Choosing moments to bound the energy of a seven-site cluster with 10 bonds in the Hubbard model

The seven sites have one orbital each, and the 10 bonds are 1–2–3–4–5–6, 1–6, 2–6, 3–5, 3–7 and 5–7. The Hamiltonian is H = −t Σ hᵢⱼ + U Σ nᵢ↑nᵢ↓, where hᵢⱼ = Σσ (c†ᵢσ cⱼσ + h.c.) hops along a bond. Here t = −1 and U = 12, so energies are in units of |t|.

E₀ is the lowest energy of this finite lattice model with six electrons. Which of 10 families of constraints raise a lower bound on it most?

Bounds are rounded outwards (lower ones down, upper ones up). Unless stated otherwise, gaps and percentages come from the printed numbers.

The one-electron levels are −2, −1.805, −0.884, 0 (twice), 1.649 and 3.040, so six free electrons close a shell below a gap of 0.884, at a total of −9.38. With the interaction, the best determinant found, with Sᶻ = 1, gives E₀ ≤ −3.2537, and a Lanczos vector of spin 1 over 1225 determinants gives E₀ ≤ −3.8805. Their difference, 0.6268, serves as the correlation energy.

A ground state makes the matrix ⟨A†B⟩ positive semidefinite for A, B in any list of operators, and has ⟨A†(Σnᵢ − 6)⟩ = 0, so the least ⟨H⟩ under these conditions is a lower bound. The first list has 1, cᵢσ, nᵢ, nᵢ↑nᵢ↓, cᵢ↑cᵢ↓, the spins Sᵢ and their adjoints. Averaging over spin rotations and the four permutations of the sites that preserve H leaves 75 unknown moments, and the bound is −9.2452. No state has the optimal moments found. They make site 1 empty, single and double with probabilities p₀ = 0.000, p₁ = 1.000 and p₂ = 0.000, for which Cauchy–Schwarz limits √(⟨h₁₂⟩² + ⟨h₁₆⟩²) to √(8p₁)(√p₀ + √p₂) = 0.00, yet they have √(1.355² + 1.355²) = 1.92.

At site 2 the equations of motion are
  [c₂↑, H] = c₁↑ + c₃↑ + c₆↑ + 12n₂↓c₂↑,
  [n₂↓c₂↑, H] = 12n₂↓c₂↑ + (n₂↓c₁↑ − S⁻₂c₁↓ + c†₁↓c₂↑c₂↓) + (n₂↓c₃↑ − S⁻₂c₃↓ + c†₃↓c₂↑c₂↓) + (n₂↓c₆↑ − S⁻₂c₆↓ + c†₆↓c₂↑c₂↓).
They suggest some of these 10 candidates, each taken together with adjoints, spin-rotated images and i ↔ j:
- Hubbard operators: nᵢ↓cᵢ↑ on the 7 sites
- spin-flip hops: c†ᵢ↑cⱼ↓ on the 10 bonds
- singlet pairs: cᵢ↑cⱼ↓ − cᵢ↓cⱼ↑ on the 10 bonds
- spin-dressed electrons: Sᶻᵢcⱼ↑ + S⁻ᵢcⱼ↓ on the 10 bonds
- charge-dressed electrons: nᵢcⱼ↑ on the 10 bonds
- spin twists: Sᵢ×Sⱼ on the 10 bonds
- assisted hops: Σσ (nᵢ,−σ − ½)c†ᵢσ cⱼσ on the 10 bonds
- distant spin dressings: Sᶻᵢcₖ↑ + S⁻ᵢcₖ↓ on the 9 pairs i, k two bonds apart
- distant charge dressings: nᵢcₖ↑ on the 9 pairs i, k two bonds apart
- three-site operators: the spin-½ parts of c†cc, one factor per site, on the 15 connected triples

Each round tries every candidate left. The table gives the share of the remaining gap that it closes, and the best is kept. A row ends when its family is kept. We stop after six rounds. Figures for sets whose bounds aren't printed use unrounded values.

candidate | round 1 | round 2 | round 3 | round 4 | round 5 | round 6
Hubbard operators | 66%
spin-flip hops | 0% | 0% | 0% | 0.1% | 0% | 0.1%
singlet pairs | 37% | 0% | 0% | 0.1% | 1% | 1%
spin-dressed electrons | 0% | 65%
charge-dressed electrons | 27% | 37% | 15% | 33%
spin twists | 0% | 0% | 0% | 0% | 0% | 0%
assisted hops | 55% | 44% | 4% | 16% | 3% | 3%
distant spin dressings | 0% | 20% | 16% | 17% | 21%
distant charge dressings | 1% | 6% | 1% | 8% | 10% | 14%
three-site operators | 0.4% | 5% | 20%

round | added | moments | largest block | seconds for the kept set | E₀ ≥ | gap/correlation energy
1 | Hubbard operators | 102 | 8 | 0.06 | −5.7311 | 295%
2 | spin-dressed electrons | 223 | 16 | 0.1 | −4.5236 | 103%
3 | three-site operators | 1186 | 49 | 3.6 | −4.3939 | 82%
4 | charge-dressed electrons | 1355 | 57 | 5.3 | −4.2228 | 55%
5 | distant spin dressings | 1577 | 64 | 7.5 | −4.1508 | 43%
6 | distant charge dressings | 1698 | 69 | 9.2 | −4.1141 | 37%

The spin-dressed electrons work together with the Hubbard operators: they raise the bound by under 0.001 in round 1, but by 1.2075 in round 2. Once the spin-dressed electrons are in, the gain from assisted hops falls from 0.819 to 0.028. Leaving one family out of the final set multiplies its gap by 7.0 (Hubbard operators), 2.8 (spin-dressed electrons), 1.71 (three-site operators), 1.63 (charge-dressed electrons), 1.31 (distant spin dressings) and 1.16 (distant charge dressings).

Here are some uncertified moments of the optima found, beside the symmetry-averaged trial state's. Spin correlations are left out where the energy needn't fix them yet.

moment | round 1 | round 2 | round 6 | trial state
⟨n₁⟩ | 0.849 | 0.877 | 0.891 | 0.902
⟨n₂⟩ | 0.840 | 0.835 | 0.854 | 0.850
⟨n₃⟩ | 0.830 | 0.825 | 0.814 | 0.800
⟨n₄⟩ | 0.906 | 0.902 | 0.887 | 0.899
⟨n₁↑n₁↓⟩ | 0.006 | 0.007 | 0.011 | 0.012
⟨n₂↑n₂↓⟩ | 0.010 | 0.014 | 0.015 | 0.016
⟨n₃↑n₃↓⟩ | 0.009 | 0.016 | 0.016 | 0.017
⟨n₄↑n₄↓⟩ | 0.007 | 0.008 | 0.007 | 0.007
⟨h₁₂⟩ | −0.755 | −0.548 | −0.529 | −0.514
⟨h₂₃⟩ | −0.554 | −0.724 | −0.710 | −0.774
⟨h₂₆⟩ | −0.696 | −0.498 | −0.377 | −0.279
⟨h₃₄⟩ | −0.643 | −0.517 | −0.483 | −0.433
⟨h₃₅⟩ | −0.556 | −0.403 | −0.384 | −0.368
⟨S₁·S₂⟩ | – | −0.128 | −0.197 | −0.211
⟨S₂·S₃⟩ | – | −0.308 | −0.313 | −0.399
⟨S₂·S₆⟩ | – | −0.060 | −0.016 | 0.081
⟨S₃·S₄⟩ | – | −0.135 | −0.102 | −0.053

The mean occupations per one-electron orbital, each rounded on its own, are:

level | round 1 | round 2 | round 6 | trial state
−2.000 | 1.478 | 1.510 | 1.456 | 1.457
−1.805 | 1.454 | 1.419 | 1.426 | 1.390
−0.884 | 1.202 | 1.117 | 1.092 | 1.027
0.000 | 0.873 | 0.731 | 0.725 | 0.758
1.649 | 0.121 | 0.317 | 0.340 | 0.345
3.040 | 0.0002 | 0.175 | 0.236 | 0.265

With the multipliers checked in interval arithmetic, the families kept give −4.1141 ≤ E₀ ≤ −3.8805. For other values of U, here is the bracket with the first list and Hubbard operators, and the share of it that one more family closes.

U | −8 | −2 | 1 | 2 | 4 | 8 | 16
E₀ ≤ | −26.784 | −12.580 | −8.126 | −7.109 | −5.705 | −4.402 | −3.610
E₀ ≥ | −27.656 | −12.882 | −8.247 | −7.541 | −6.772 | −6.058 | −5.547
spin-flip hops | 0% | 0% | 0% | 0% | 0% | 0% | 0%
singlet pairs | 0% | 0% | 0% | 0% | 0% | 0% | 0%
spin-dressed electrons | 16% | 42% | 74% | 73% | 64% | 64% | 66%
charge-dressed electrons | 52% | 48% | 45% | 30% | 24% | 30% | 42%
spin twists | 0% | 0% | 0% | 0% | 0% | 0% | 0%
assisted hops | 8% | 3% | 2% | 11% | 18% | 32% | 53%
distant spin dressings | 5% | 16% | 34% | 34% | 29% | 22% | 18%
distant charge dressings | 9% | 17% | 19% | 10% | 5% | 5% | 7%
three-site operators | 15% | 43% | 51% | 28% | 13% | 7% | 4%